The mixture A₅B₂C in a three-dimensional trap, with Gaussian forces

Five bosons A of mass 2, two bosons B of mass 3 and one particle C of mass 4 move in ℝ³, each with p²/2m + ½mx² (ħ = ω = 1). A pair at distance r has V = −exp(−r²/2.25) for AA, V = −exp(−r²/2.25) for AB, V = −0.5 exp(−r²/2.25) for AC, V = 0.5 exp(−r²/2.25) for BB and V = −2 exp(−r²/2.25) for BC. E is the ground-state energy.

Bounds, including those on the pairs' levels, are rounded outwards (lower ones down, upper ones up). The gap and percentages come from the printed numbers.

The total mass is 10 + 6 + 4 = 20. Post's identity makes H − 3/2 a sum of pair terms ½wp² + ½kr² + V, with k = mm′/20 and w = (m + m′)²/(20mm′). Bazley's projection certifies their levels.
pair | number | k | w | √(wk) | first order | level ≥
AA | 10 | 1/5 | 1/5 | 0.2000 | 0.3000 − 0.5760 | −0.3667
AB | 10 | 3/10 | 5/24 | 0.2500 | 0.3750 − 0.6234 | −0.3159
AC | 5 | 2/5 | 9/40 | 0.3000 | 0.4500 − 0.3248 | 0.1101
BB | 1 | 9/20 | 1/5 | 0.3000 | 0.4500 + 0.3388 | 0.7710
BC | 2 | 3/5 | 49/240 | 0.3500 | 0.5250 − 1.4153 | −1.0170
So E ≥ 1.5 − 10 × 0.3667 − 10 × 0.3159 + 5 × 0.1101 + 0.7710 − 2 × 1.0170 = −6.0385.

The internal kinetic energy of A₅ and B₂ can be reshared, since any normalized mix of pᵢ − P/N, pⱼ − P′/N′ and two species' relative momentum is conjugate to r, with P and P′ their total momenta. A share s from N bosons of total mass M gives like pairs w = 4s/M, and n unlike pairs √w = Σ√(s(N − 1)²/Mn) + √((M + M′)²/20MM′n). A gives 0.598 (was 1/2) to AA, 0.287 (was 3/10) to AB and 0.115 (was 1/5) to AC; B gives 0.657 (was 1/2) to AB, 0.053 (was 3/10) to BB and 0.29 (was 1/5) to BC (0.57 s to optimize).
pair | w, rounded down | √(wk) | first order | level ≥
AA | 0.598 × 2/5 ≥ 0.23920 | 0.2187 | 0.3281 − 0.5520 | −0.3139
AB | [√(0.287 × 4/25) + √(0.657 × 1/60) + √(8/375)]² ≥ 0.21621 | 0.25468 | 0.3820 − 0.6187 | −0.3042
AC | [√(0.115 × 8/25) + √(49/1000)]² ≥ 0.17072 | 0.2613 | 0.3920 − 0.3411 | 0.0357
BB | 0.053 × 2/3 ≥ 0.035333 | 0.12609 | 0.1891 + 0.4193 | 0.5905
BC | [√(0.29 × 1/12) + √(5/48)]² ≥ 0.22867 | 0.3704 | 0.5556 − 1.3902 | −0.9634
Now E ≥ 1.5 − 10 × 0.3139 − 10 × 0.3042 + 5 × 0.0357 + 0.5905 − 2 × 0.9634 = −5.8388.

From above take exp(−½Σar²), with a = 0.38 for AA, 0.5 for AB, 0.53 for AC, 0.41 for BB and 1 for BC. A pair has ⟨r²⟩ = (3/2)R and ⟨exp(−r²/2.25)⟩ = (1 + R/2.25)^(−3/2), where R is its resistance in a network of conductances a. Modes within A have stiffness 5 × 0.38 + 2 × 0.5 + 1 × 0.53 = 3.43 and within B have stiffness 5 × 0.5 + 2 × 0.41 + 1 × 1 = 4.32. Energies are rounded up.
pair | R | (3/4)a(1/m + 1/m′) | (3/4)kR | ⟨V⟩ | all such pairs
AA | 2/3.43 ≈ 0.5831 | 0.28500 | 0.08747 | −0.70775 | −3.35280
AB | (4/5)/3.43 + (1/2)/4.32 + 1/6.1398 ≈ 0.51185 | 0.31250 | 0.11517 | −0.73531 | −3.07640
AC | (4/5)/3.43 + 1/4.0786 ≈ 0.47842 | 0.29813 | 0.14353 | −0.37443 | 0.33615
BB | 2/4.32 ≈ 0.46296296 | 0.20500 | 0.15625 | 0.37764 | 0.73889
BC | (1/2)/4.32 + 1/3.732 ≈ 0.3837 | 0.43750 | 0.17267 | −1.57926 | −1.93818
With the centre of mass, E ≤ −5.7923.

So −5.8388 ≤ E ≤ −5.7923. The gap 0.0465 is 0.23% of the trial state's Σ|⟨V⟩| = 19.8, and resharing closed 81% of Post's. Gaussians of the unrounded widths overshoot the reshared levels by totals of 0.0129 for AA, 0.0087 for AB, 0.0052 for AC, 0.0006 for BB and 0.0076 for BC, leaving 0.0115 for the trial state's extra kinetic energy and rounding. Attraction wins, as E is below the free 12. Without the trap this state has internal energy −10.537 or less, so some of the atoms bind by themselves.

Changing only AB gives:
V for AB | A's share to AB | Post | reshared | upper
exp(−r²/2.25) | 0.032 | 5.966 | 6.885 | 7.682
−0.5 exp(−r²/2.25) | 0.214 | −2.440 | −2.215 | −2.169
−2 exp(−r²/2.25) | 0.403 | −13.752 | −13.393 | −13.320